Lowest energy at 8 flux quanta per cell in a square lattice with plane group p4gm

A spinless charge in the infinite plane has H = (−i∇ − A)² + V, with

V = 0.6 C₁ + 0.8 C₂
C₁ = cos 2x + cos 2y
C₂ = sin 2x sin y − sin x sin 2y

Lengths are in units of a/2π and energies of (2πħ/a)²/2m, for a square of side a. Reciprocal vectors G = (h, j) have integer entries, and |G|² = h² + j². The field B = curl A is uniform, and B times the cell's area is 2π × 8. Bound the bottom E₀ of the spectrum.

Bounds are rounded outwards (lower ones down, upper ones up) unless marked ≈, and the factors exp(−X/2) and √(1 − exp(−X)) below are rounded up. Percentages come from the printed numbers.

The cell's area is 4π², so B ≈ 1.2732395, and without V the Landau levels are (2n + 1)B. Term by term V ≥ −(0.6×2 + 0.8×2) = −2.8, and subdividing the cell proves V ≥ v = −1.9. Hence E₀ ≥ B + v ≥ −0.627. By the diamagnetic inequality, E₀ is also at least its value with no field, which plane waves put above −0.166. To mix the two, let K = (−i∇ − A)² ≥ B and write H = 0.7K + (0.3K + V). The bracket is at least the bottom of −0.3∇² + V, which plane waves put above −0.541. So E₀ ≥ 0.7B − 0.541 ≥ 0.350, better than either.

Let P project on the lowest Landau level. It turns a wave exp(iG·r) into exp(−X/2) times a unitary, with X = |G|²/2B. These are the waves of V and V²:

wave | G² | sum of coefficients' sizes ≤ | X | exp(−X/2) ≤
C₁ | 4 | 2 | 1.571 | 0.456
C₂ | 5 | 2 | 1.963 | 0.375
C₃ = cos x cos y | 2 | 1 | 0.785 | 0.676
C₄ = cos 2x cos 2y | 8 | 1 | 3.142 | 0.208
C₅ = cos 3x cos y + cos x cos 3y | 10 | 2 | 3.93 | 0.141
C₆ = sin 3x sin 2y − sin 2x sin 3y | 13 | 2 | 5.11 | 0.078
C₇ = cos 4x + cos 4y | 16 | 2 | 6.28 | 0.044
C₈ = sin 4x sin y − sin x sin 4y | 17 | 2 | 6.68 | 0.036
C₉ = cos 3x cos 3y | 18 | 1 | 7.07 | 0.030
C₁₀ = cos 4x cos 2y + cos 2x cos 4y | 20 | 2 | 7.85 | 0.020

So ‖PVP‖ ≤ 1.2×0.456 + 1.6×0.375 = 1.1472. Each wave leaks out of the level with amplitude √(1 − exp(−X)), so the squared coupling to higher levels is at most (1.2×0.891 + 1.6×0.928)² ≤ 6.53. It's also at most ‖PV²P‖, and
V² = 0.68 − 0.16 C₁ − 0.48 C₂ − 0.32 C₃ + 0.72 C₄ + 0.32 C₅ − 0.48 C₆ + 0.02 C₇ + 0.48 C₈ − 0.32 C₉ + 0.16 C₁₀
makes that at most 0.68 + 0.32×0.456 + 0.96×0.375 + 0.32×0.676 + 0.72×0.208 + 0.64×0.141 + 0.96×0.078 + 0.04×0.044 + 0.96×0.036 + 0.32×0.03 + 0.32×0.02 ≤ 1.77. The two blocks of H are at least B − 1.1472 ≥ 0.1260 and 3B + v ≥ 1.9197. The 2×2 matrix with that diagonal and squared coupling 1.77 gives E₀ ≥ −0.582, which is no improvement. From above, the level's Gaussian state damps each wave by exp(−X). Centred at (1/3, 4/3)π, where C₁ ≈ −1.00 and C₂ ≈ −1.50, it gives E₀ ≤ 0.981.

The unitaries for (1, 0) and (0, 1) commute up to exp(±2πi × 1/8), so they reduce to 8×8 clock and shift matrices, times phases exp(iθ₁) and exp(iθ₂). Now let P keep N levels. At each θ, Ritz's method gives an upper bound. Any E < (2N + 1)B + v is a lower one if no eigenvalue falls below it on subtracting [PV²P − (PVP)²]/[(2N + 1)B + v − E] (Schur). The best state's energy is stationary in θ, so a grid of half-spacing δ misses it by at most ½Σ|V(G)|(|h| + |j|)²δ² ≈ 9.60δ², an allowance that the lower bounds include.

N | (2N + 1)B + v | E₀ ≥ | E₀ ≤ | width/(B − E₀) | allowance for θ | time
1 | 1.92 | 0.367 | 0.786 | 69% | 0.0046 | 0.3 s
2 | 4.47 | 0.616 | 0.783 | 28% | 0.0046 | 0.4 s
4 | 9.56 | 0.6666 | 0.6733 | 1.1% | 5.6×10⁻⁵ | 1.2 s
8 | 19.75 | 0.66875 | 0.66887 | 0.020% | 5.6×10⁻⁵ | 4.2 s
14 | 35.02 | 0.668765 | 0.668824 | 0.0098% | 5.6×10⁻⁵ | 5.6 s

So 0.668765 ≤ E₀ ≤ 0.668824, and the lattice lowers the energy by between 0.604415 and 0.604475. The lowest level's upper bound alone finds 81% of the proved 0.604415. At other fields:

flux quanta | B | E₀ | B − E₀
0 | 0 | [−0.166, −0.165] | [0.165, 0.166]
4 | 0.6366 | [0.235, 0.238] | [0.398, 0.402]
8 | 1.2732395 | [0.668765, 0.668824] | [0.604415, 0.604475]
16 | 2.5465 | [1.655, 1.657] | [0.889, 0.892]